Whole electrons as constraints: HOCl⁺ as the Cl–O bond stretches, (5e, 5o)

The model geometry is Cs, with these bond lengths in Å: Cl–O 1.58; O–H 1.00. Angle: H–O–Cl 110°. From there Cl–O is set to r = 1.58, 3.2, 4 and 5.1 Å, the pieces moving rigidly. At each point H is the Coulomb Hamiltonian of 5 electrons in the 5 active orbitals of a ²A″ CASSCF/cc-pVDZ solution, with 10 inner orbitals (8 a′, 2 a″) kept full. This finite model is defined by its integrals in double precision, and its lower bounds say nothing about the continuum.

The active orbitals are rotated to diagonalize their Löwdin population on one side of the bond, A (O and H), assigned to A if that exceeds ½, and made natural within each side. At 5.1 Å, A has orbitals 1, 2 and 3 of these (Cs labels):
1 (a′): σ(O–H); O 2p 66%, H 1s 30%
2 (a′): O 2p
3 (a′): σ*(O–H); H 1s 61%, O 2p 24%
4 (a′): Cl 3p
5 (a″): Cl 3pπ

E(r) is H's lowest doublet eigenvalue, in millihartree (mEh) from −534.535 hartree, and the stretching energy is E(5.1 Å) − E(1.58 Å). Do the density-matrix lower bounds share out fractions of an electron, and what does it buy to forbid that?

Energy bounds are rounded outwards (lower ones down, upper ones up). The gaps and percentages that follow come from the printed numbers, and are rounded up where marked ≤.

⟨H⟩ is linear in the one- and two-electron density matrices (the moments), so its minimum under conditions that every state obeys is a lower bound, here certified in interval arithmetic. The minimizing moments are called the optimum. With annihilators a, occupations n = a†a and their total N, ⟨B†B⟩ ≥ 0 for any linear combination B of monomials aa (D), a†a† (Q) or a†a (G). For aaa (T1) or a†aa (T2), the three-electron terms cancel in ⟨B†B + BB†⟩ ≥ 0. With S_z = S = 1/2, the sum rules are ⟨X(N↑ − 3)⟩ = ⟨X(N↓ − 2)⟩ = ⟨XS₊⟩ = 0 for X = 1 or a†a.

A count K, meaning a sum of occupations with integer coefficients, has integer eigenvalues, so ⟨(K − j)(K − j − 1)⟩ ≥ 0 for every whole j. This cut is linear in the moments. It says that if ⟨K⟩ has the fractional part f, then K's variance is at least f(1 − f), where G only asks for 0.

Full CI gives a numerically exact trial state Ψ, and a stretching energy of 87.125 mEh. Each lower bound below is followed by its gap to the trial energy, as a share of that. N_A counts the active electrons on A, and is listed by its mean and variance (rounded and uncertified). A ! marks a variance that no state could have.
r | E ≤ | N_A in Ψ | E ≥ by DQG | its N_A | E ≥ by DQG+T1+T2 | its N_A
1.58 Å | −0.166 | 3.037, 0.379 | −1.989 (2.1%) | 3.037, 0.375 | −0.229 (0.072%) | 3.037, 0.379
3.2 Å | 80.193 | 2.988, 0.013 | 75.10 (5.8%) | 2.903, 0.016 ! | 80.189 (0.0046%) | 2.988, 0.013
4 Å | 85.050 | 2.999, 0.001 | 76.88 (9.4%) | 2.867, 0.006 ! | 85.049 (≤ 0.0012%) | 2.999, 0.001
5.1 Å | 86.959 | 3.000, 0.000 | 75.11 (14%) | 2.839, 0.005 ! | 86.958 (≤ 0.0012%) | 3.000, 0.000
So at 5.1 Å, DQG shares the charge between the sides as no state or mixture of states could.

At 5.1 Å, Ψ has the leading weights |21011⟩ 0.986, |01211⟩ 0.012, |11111⟩ 0.0018 (digits are occupations), and the mean occupations 1.97, 1.00, 0.03, 1.00, 1.00. The DQG optimum has 1.91, 0.90, 0.03, 1.09, 1.07. A search over coefficients 0 and ±1 now adds, at first one at a time, cuts that are violated by over 0.001 (n with no arrow counts both spins). Each line describes the optimum under the cuts above it, only the first few are shown, and a sum marked ≈ was taken before rounding. From DQG, each line's cut is the best of up to six tried, except an opening one for N_A.

From DQG, where E ≥ 75.11:
K = N_A = n₁ + n₂ + n₃ has the mean 1.910 + 0.900 + 0.029 ≈ 2.839 and, from its terms' variances and covariances, the variance 0.112 + 0.090 + 0.052 + 2(−0.074 − 0.052 + 0.001) ≈ 0.005, below 0.839×0.161 = 0.135 (in Ψ, 3.000 and 0.000). Imposing ⟨(K − 2)(K − 3)⟩ ≥ 0 gives E ≥ 86.055, with 92% of the gap closed.
K = n₁↓ + n₃ + n₅ − n₂ − n₄ has the mean 0.0137 and the variance 0.0084, below 0.0137×0.9863 = 0.0135 (in Ψ, 0.0133 and 0.0131). Imposing ⟨K(K − 1)⟩ ≥ 0 gains next to nothing.

At 3.2 Å, the orbitals are 1 [σ(O–H), a′], 2 [O 2p, a′], 3 [σ*(O–H), a′], 4 [Cl 3p, a′] and 5 [Cl 3pπ, a″], with the first 3 on A. Ψ has the leading weights |21011⟩ 0.974, |01211⟩ 0.012, |20021⟩ 0.011, |11111⟩ 0.0017, and the mean occupations 1.97, 0.99, 0.03, 1.01, 1.00. The DQG optimum has 1.94, 0.94, 0.03, 1.06, 1.04.

From DQG, where E ≥ 75.10:
K = N_A = n₁ + n₂ + n₃ has the mean 1.939 + 0.936 + 0.028 ≈ 2.903 and, from its terms' variances and covariances, the variance 0.087 + 0.061 + 0.052 + 2(−0.040 − 0.055 + 0.003) ≈ 0.016, below 0.903×0.097 = 0.088 (in Ψ, 2.988 and 0.013). Imposing ⟨(K − 2)(K − 3)⟩ ≥ 0 gives E ≥ 78.03, with 58% of the gap closed.
K = n₁↓ + n₃↑ + n₄↓ − n₁↑ − n₃↓ has the mean 0.1955 and the variance 0.1524, below 0.1955×0.8045 = 0.1573 (in Ψ, 0.1877 and 0.1559). Imposing ⟨K(K − 1)⟩ ≥ 0 gains next to nothing.

The lower bounds after up to 37 such cuts each (at most 12 a round), with the share of each gap that the cut for N_A alone closes, and that all of them close (– if the search found none violated by over 0.001, or there was no gap):
r | DQG and cuts | N_A alone | all cuts | DQG+T1+T2 and cuts | N_A alone | all cuts
1.58 Å | −1.989 (2.1%) | – | – | −0.229 (0.072%) | – | –
3.2 Å | 78.04 (2.5%) | 58% (E ≥ 78.03) | 58% | 80.189 (0.0046%) | – | –
4 Å | 83.954 (1.3%) | 86% (E ≥ 83.944) | 87% | 85.049 (≤ 0.0012%) | – | –
5.1 Å | 86.058 (1.0%) | 92% (E ≥ 86.055) | 92% | 86.958 (≤ 0.0012%) | – | –

At 5.1 Å, DQG with cuts (5.1 s, the whole search included) is still looser than DQG+T1+T2 without (1.5 s). In this orbital space the stretching energy is at least 75.11 − (−0.166) = 75.276 mEh by DQG, and at least 86.958 − (−0.166) = 87.124 by DQG+T1+T2.